Boundary terms in a cluster bound for the Emery model on the Cu₂O₃ ladder

Spin-½ holes move on an infinite one-dimensional lattice with sites A, B, C, D and E in each cell. A and B are copper, and the rest oxygen. Each cell's bonds, with the far end's cell offset in brackets, are of two types:
  α (Cu–O): A–C, B–D, C–A(1), D–B(1)
  β (Cu–O): A–E, B–E
Coordination numbers are 3 for A and B, and 2 for C, D and E.

  H = −Σ_bonds t T_ij + Σ_sites [U d_i + ε n_i],

with T_ij = Σ_σ (c†_iσ c_jσ + h.c.), n_i = n_i↑ + n_i↓ and d_i = n_i↑ n_i↓. Here t = 1; U = 10, ε = 0 on A and B; U = 0, ε = 3 on C, D and E. There are n = 8/15 holes per site, or 8/3 per cell, and e is the ground-state energy per site.

Take the cluster C0 A1 B1 C1 E1, with sites numbered 1 to 5 in that order. Sites are named by position, so B1 is site B of cell 1. Which equalities between the means of equivalent operators raise its lower bound on e most, starting from equal weights?

Bounds are rounded outwards (lower ones down, upper ones up). Gaps and percentages come from the printed numbers.

Averaging a ground state over the lattice's symmetries keeps its energy and gives equivalent terms equal means. The equivalent sites are A ~ B and C ~ D. So if a cluster operator h has the same total coefficient, for each type of term, as one cell of H − μ Σ n_i, then 5e − (8/3)μ = ⟨h⟩, which is at least the lowest level λ of h over all sectors of particle number and Sᶻ. Each bound has its own best μ, and a cluster's means refer to a mixture of the lowest states of h with the right density. The cluster has the bonds α 12 24, β 25 35. Equal weights give
  h = −2(T_12 + T_24) − (T_25 + T_35) + 10(d_2 + d_3) + 3(n_1 + n_4 + n_5) − μ[(n_1 + n_2 + n_3 + n_4 + n_5)],
and e ≥ −0.3397 at μ ≈ 0.81. The largest sector has 100 states. Some of the means that should agree are (uncertified)
  d_2 0.067, d_3 0.001;
  T_25 0.546, T_35 0.582;
  n_2 0.816, n_3 0.897.

Upper bounds come from trial states. Uncorrelated sites, filled at random so as to minimize just the on-site terms, have energy 0.4. A Hartree–Fock state (local spins up to 0.38, a net spin of 0.02 per site) gives e ≤ −0.0111. Matrix-product states of bond dimension 16, 40 and 100 give e ≤ −0.0945, −0.1091 and −0.1149. A gap is the distance from a lower bound to −0.1149, relative to the energy 0.4 + 0.1149 = 0.5149 gained over the uncorrelated sites.

If operators F and G are equivalent in the lattice, a multiple of F − G may be added to h, and the best one forces ⟨F⟩ = ⟨G⟩. Below, operators are averaged over the permutations generated by (1 4). We write S_i for the spin at i, X_ij = Σ_σ (c†_iσ c_jσ + h.c.) n_i,−σ and Y_ij = Σ_σ (c†_iσ c_jσ + h.c.)(n_i,−σ − n_j,−σ)². For the five types of operator whose means disagree most, among simple ones on up to three orbitals, imposing just the most violated relation gives
  Y_25 − Y_35, with mean 0.166: e ≥ −0.3260;
  X_25 − X_35, with mean 0.160: e ≥ −0.3138;
  n_3 − n_2, with mean 0.081: e ≥ −0.3360;
  d_2 − d_3, with mean 0.066: e ≥ −0.2883;
  n_3 d_2 − n_2 d_3, with mean 0.059: e ≥ −0.2879.
Each step below makes such trials and keeps the best, reoptimizing all coefficients. An arrow is a translation, and ~ another symmetry.
step | F | G | their sites | ⟨F⟩, ⟨G⟩ before | both after | lower bound | its rise as a share of the starting gap
1 | n_3 d_2 | n_2 d_3 | B1 A1 ~ A1 B1 | 0.059, 0.0004 | 0.020 | −0.2879 | 23%
2 | n_3 | n_2 | B1 ~ A1 | 0.906, 0.757 | 0.802 | −0.2770 | 4.8%
3 | n_2 n_5 | n_3 n_5 | A1 E1 ~ B1 E1 | 0.207, 0.111 | 0.172 | −0.2638 | 5.9%
4 | d_2 | d_3 | A1 ~ B1 | 0.045, 0.024 | 0.033 | −0.2457 | 8.1%
5 | n_2 S_3·S_5 | n_3 S_2·S_5 | A1 B1 E1 ~ B1 A1 E1 | −0.044, −0.059 | −0.052 | −0.2454 | 0.1%
6 | T_35 | T_25 | B1 E1 ~ A1 E1 | 0.716, 0.677 | 0.695 | −0.2443 | 0.5%
7 | S_3·S_5 | S_2·S_5 | B1 E1 ~ A1 E1 | −0.076, −0.083 | −0.079 | −0.2437 | 0.3%

At step 4 the largest mismatch, 0.099 between X_23 and X_32, would have gained 0.0067, against 0.0181 for the one kept. Steps 1, 3, 5 and 7 bring in operators that h did not contain. Rounded to three decimals, the final certificate, at μ = 1.279, adds to h
  −0.953(n_3 d_2 − n_2 d_3) + 1.404(n_3 − n_2) + 0.131(n_2 n_5 − n_3 n_5) + 9.801(d_2 − d_3) − 0.265(n_2 S_3·S_5 − n_3 S_2·S_5) + 0.439(T_35 − T_25) + 1.033(S_3·S_5 − S_2·S_5).
With 0, 1, 2, … holes the lowest levels are about 0.00, −4.35, −4.629, −4.629, −4.14, −2.42, −0.70, 1.36, 3.20, 8.13, 25.21. The proved minimum gives e ≥ [−4.6294 + 1.279 × 8/3]/5 ≥ −0.2438. A separate certificate, not shown, has less rounded coefficients, and its own minimum over all particle numbers gives −0.2437.

Optimizing the weights of H's terms imposes 3 relations and gives −0.2507. Whole families, with P_ij = c†_i↑ c†_i↓ c_j↓ c_j↑ + h.c., S_ij = ½ c†_i σ c_j + h.c. (σ being the Pauli matrices) and R_kij = c†_k↑ c†_k↓ (c_i↓ c_j↑ + c_j↓ c_i↑) + h.c., add to that:
family | more relations | lower bound | share of that gap closed
+ S_i·S_j | 1 | −0.2440 | 4.9%
+ X_ij | 3 | −0.2443 | 4.7%
+ n_i n_j | 1 | −0.2457 | 3.7%
+ S_k·S_ij | 1 | −0.2459 | 3.5%
+ n_k S_i·S_j | 1 | −0.2465 | 3.1%
+ Y_ij | 1 | −0.2472 | 2.6%
+ n_k T_ij | 1 | −0.2496 | 0.8%
+ R_kij | 1 | −0.2505 | 0.1%
+ n_i d_j | 3 | −0.2506 | 0.1%
+ the families on up to two orbitals together | 11 | −0.2437 | 5.2%
+ the families on up to three orbitals together | 17 | −0.2437 | 5.2%
The first eight families' largest mismatches at the optimized weights are S_3·S_5 −0.039 against S_2·S_5 −0.109; X_25 0.195 against X_35 0.139; n_2 n_5 0.197 against n_3 n_5 0.160; S_3·S_25 −0.079 against S_2·S_35 −0.158; n_2 S_3·S_5 −0.024 against n_3 S_2·S_5 −0.064; Y_25 0.310 against Y_35 0.219; n_2 T_35 0.541 against n_3 T_25 0.512; R_325 0.043 against R_235 0.030.
The families d_k T_ij, P_ij, d_i d_j and d_k S_i·S_j, with four relations in all, gain next to nothing alone and have no row. The last row took 0.1 s from a warm start, and the seven chosen relations reach 100% of its gain over their starting point.

The gap 0.1288 of the best bound splits among the terms of H by the difference of their uncertified means:
term | coefficient per site | mean in the bound | in the best trial state | part of the gap
d_i on A and B | 4 | 0.0339 | 0.0246 | −0.037
n_i on C and D | 1.2 | 0.3930 | 0.3292 | −0.077
n_i on E | 0.6 | 0.2886 | 0.3488 | 0.036
T_ij on α bonds | −0.8 | 0.9341 | 0.6720 | 0.210
T_ij on β bonds | −0.4 | 0.6916 | 0.7001 | −0.003

Result: −0.2437 ≤ e ≤ −0.1149, a gap of 25%. The lower bound comes from the separate certificate for step 7. The best mean-field energy found, −0.0111, is too high by 0.1038 to 0.2326.